Charge transfer with six strictly correlated electrons on 7 sites of a square lattice

A finite lattice model has six electrons, at most two per site. The sites are A (1,0), B (2,0), C (3,0), D (0,1), E (1,1), F (2,1), G (3,1):

    A B C
  D E F G

The screened pair energy 200 exp(−r/5)/r is rounded to w = 164, 107, 67, 57, 37, 34 at squared distances r² = 1, 2, 4, 5, 9, 10. A pair on one site has w = 490. For 0 ≤ x ≤ 1 the mean occupations are ρ = A 0.9, B 0.5 + x, C 0.4, D 1 − x, E 2 − x, F 0.9, G 0.3 + x. A plan is a mixture of configurations (lists of occupied sites) with these means, and V(x) is the least mean repulsion of any plan.

The pair energies are
    A   B   C   D   E   F   G
A 490 164  67 107 164 107  57
B     490 164  57 107 164 107
C         490  34  57 107 164
D             490 164  67  37
E                 490 164  67
F                     490 164
G                         490

Lower bounds. For a potential u on the sites, let c be the least of repulsion minus summed u over the 357 configurations. Averaging over a plan gives V(x) ≥ c + Σ u_i ρ_i(x), a line of slope u_B + u_G − u_D − u_E. Each u below is optimal at the stated x, and a configuration that attains c is in brackets.
1. At x = 0, u = (334, 277, 0, 167, 727, 401, 70) has c = 2354 − 2633 = −279 (ABDEEF) and Σuρ = 2442 − 547x, so V ≥ 2163 − 547x.
2. At x = 1, u = (274, 700, 227, 0, 506, 488, 553) has c = 2297 − 3221 = −924 (ABBEFG) and Σuρ = 2304.5 + 747x, so V ≥ 1380.5 + 747x.
3. Lines 1 and 2 cross at x ≈ 0.60, where u = (274, 593, 127, 0, 560, 381, 137) has c = 2469 − 2717 = −248 (ABBEEG) and Σuρ = 2097.9 + 170x, so V ≥ 1849.9 + 170x.
4. Lines 1 and 3 cross at x ≈ 0.44, where u = (200, 197, 0, 20, 580, 254, 10) has c = 2247 − 1811 = 436 (ABCEEF) and Σuρ = 1690.1 − 393x, so V ≥ 2126.1 − 393x.
5. Lines 2 and 3 cross at x ≈ 0.81, where u = (288, 600, 127, 0, 560, 428, 453) has c = 2297 − 2929 = −632 (ABBEFG) and Σuρ = 2251.1 + 493x, so V ≥ 1619.1 + 493x.
6. Lines 1 and 4 cross at x ≈ 0.24, where u = (287, 277, 0, 107, 667, 341, 10) has c = 2247 − 2239 = 8 (ABCEEF) and Σuρ = 2147.7 − 487x, so V ≥ 2155.7 − 487x.
7. Lines 3 and 4 cross at x ≈ 0.49, where u = (180, 270, 73, 0, 560, 327, 83) has c = 2247 − 1970 = 277 (ABCEEF) and Σuρ = 1765.4 − 207x, so V ≥ 2042.4 − 207x.
8. Lines 3 and 5 cross at x ≈ 0.71, where u = (281, 600, 127, 0, 560, 388, 406) has c = 2469 − 3007 = −538 (ABBEEG) and Σuρ = 2194.7 + 446x, so V ≥ 1656.7 + 446x.
9. Lines 2 and 5 cross at x ≈ 0.94, where u = (274, 600, 127, 0, 506, 388, 453) has c = 2297 − 2821 = −524 (ABBEFG) and Σuρ = 2094.5 + 547x, so V ≥ 1570.5 + 547x.
10. Lines 1 and 6 cross at x ≈ 0.12, where u = (287, 277, 0, 120, 680, 354, 23) has c = 2354 − 2398 = −44 (ABDEEF) and Σuρ = 2202.3 − 500x, so V ≥ 2158.3 − 500x.
11. Lines 4 and 6 cross at x ≈ 0.31, where u = (207, 197, 0, 27, 587, 261, 10) has c = 2247 − 1839 = 408 (ABCEEF) and Σuρ = 1723.7 − 407x, so V ≥ 2131.7 − 407x.
12. Lines 3 and 7 cross at x ≈ 0.51, where u = (234, 553, 127, 0, 560, 381, 137) has c = 2247 − 2415 = −168 (ABCEEF) and Σuρ = 2041.9 + 130x, so V ≥ 1873.9 + 130x.

Upper bounds. At both ends, and wherever the highest line changes, a plan attains it:
x = 0: 0.4 ACDEEF + 0.3 ABDEEF + 0.1 ABDEEG + 0.1 ADEEFG + 0.1 BDEEFG costs 0.4·2077 + 0.3·2354 + 0.1·2023 + 0.1·2147 + 0.1·2090 = 2163.
Lines 1 and 10, x = 4.7/47 = 0.1: 0.4 ACDEEF + 0.2 ABDEEF + 0.1 ABDEEG + 0.1 ABDEFG + 0.1 ABEEFG + 0.1 BDEEFG costs 0.4·2077 + 0.2·2354 + 0.1·2023 + 0.1·1697 + 0.1·2257 + 0.1·2090 = 2108.3.
Lines 10 and 6, x = 2.6/13 = 0.2: 0.3 ACDEEF + 0.2 ABDEFG + 0.2 ABEEFG + 0.1 ABDEEF + 0.1 ABDEEG + 0.1 BCDEEF costs 0.3·2077 + 0.2·1697 + 0.2·2257 + 0.1·2354 + 0.1·2023 + 0.1·2067 = 2058.3.
Lines 6 and 11, x = 24/80 = 0.3: 0.3 ABDEFG + 0.2 ABEEFG + 0.2 ACDEEF + 0.1 ABCEEF + 0.1 ABDEEG + 0.1 BCDEEF costs 0.3·1697 + 0.2·2257 + 0.2·2077 + 0.1·2247 + 0.1·2023 + 0.1·2067 = 2009.6.
Lines 11 and 4, x = 5.6/14 = 0.4: 0.4 ABDEFG + 0.2 ABCEEF + 0.1 ABDEEG + 0.1 ABEEFG + 0.1 ACEEFG + 0.1 BCDEEF costs 0.4·1697 + 0.2·2247 + 0.1·2023 + 0.1·2257 + 0.1·2060 + 0.1·2067 = 1968.9.
Lines 4 and 7, x = 83.7/186 = 0.45: 0.45 ABDEFG + 0.15 ABCEEF + 0.15 ABEEFG + 0.1 ABCEEG + 0.1 BCDEEF + 0.05 ACEEFG costs 0.45·1697 + 0.15·2247 + 0.15·2257 + 0.1·2003 + 0.1·2067 + 0.05·2060 = 1949.25.
Lines 7 and 12, x = 168.5/337 = 0.5: 0.5 ABDEFG + 0.2 ABCEEF + 0.1 ABCEEG + 0.1 ABEEFG + 0.1 BCEEFG costs 0.5·1697 + 0.2·2247 + 0.1·2003 + 0.1·2257 + 0.1·2150 = 1938.9.
Lines 12 and 3, x = 24/40 = 0.6: 0.4 ABDEFG + 0.2 ABCEFG + 0.1 ABCEEF + 0.1 ABCEEG + 0.1 ABEEFG + 0.1 BBEEFG costs 0.4·1697 + 0.2·1824 + 0.1·2247 + 0.1·2003 + 0.1·2257 + 0.1·2576 = 1951.9.
Lines 3 and 8, x = 193.2/276 = 0.7: 0.4 ABCEFG + 0.3 ABDEFG + 0.1 ABBEEG + 0.1 ABEEFG + 0.1 BBEEFG costs 0.4·1824 + 0.3·1697 + 0.1·2469 + 0.1·2257 + 0.1·2576 = 1968.9.
Lines 8 and 5, x = 37.6/47 = 0.8: 0.4 ABCEFG + 0.2 ABBEFG + 0.2 ABDEFG + 0.1 ABEEFG + 0.1 BBEEGG costs 0.4·1824 + 0.2·2297 + 0.2·1697 + 0.1·2257 + 0.1·2594 = 2013.5.
Lines 5 and 9, x = 48.6/54 = 0.9: 0.4 ABCEFG + 0.3 ABBEFG + 0.1 ABDEFG + 0.1 ABEFGG + 0.1 BBEEGG costs 0.4·1824 + 0.3·2297 + 0.1·1697 + 0.1·2150 + 0.1·2594 = 2062.8.
Lines 9 and 2, x = 190/200 = 0.95: 0.4 ABCEFG + 0.3 ABBEFG + 0.15 ABEFGG + 0.05 ABBEGG + 0.05 BBDEFG + 0.05 BBEEGG costs 0.4·1824 + 0.3·2297 + 0.15·2150 + 0.05·2362 + 0.05·2023 + 0.05·2594 = 2090.15.
x = 1: 0.4 ABCEFG + 0.3 ABBEFG + 0.1 ABBEGG + 0.1 ABEFGG + 0.1 BBEFGG costs 0.4·1824 + 0.3·2297 + 0.1·2362 + 0.1·2150 + 0.1·2576 = 2127.5.
Mixing neighbouring plans attains it in between, so V is exact throughout. Its greatest sag below its end-to-end chord is 206.35, and relative to that the largest gap was 58% with 2 lines, 15% with 3 or 4, 3.7% with 5 or 6, 1.9% with 7 and 1.7% with 8 to 11.

At a kink two potentials are optimal, so their difference stops a combination of counts n from fluctuating:
x | slope | in every optimal plan
0.1 | −547 → −500 | n(BC) = 1
0.2 | −500 → −487 | n(ABC) = 2
0.3 | −487 → −407 | n(CG) = 1
0.4 | −407 → −393 | n(BCG) = 2
0.45 | −393 → −207 | n(ADE) = 3
0.5 | −207 → 130 | 229n(B) − 54n(DE) = 121
0.6 | 130 → 170 | n(AB) = 2
0.7 | 170 → 446 | 269n(G) + 7n(ABF) = 290
0.8 | 446 → 493 | 47n(G) + 40n(F) + 7n(A) = 94, and also n(AG) = 2
0.9 | 493 → 547 | 27n(E) + 20n(F) + 7n(A) = 54, and also n(AE) = 2
0.95 | 547 → 747 | n(ADE) = 2
For any bias b between −207 and 130, V(x) − bx is least at x = 0.5.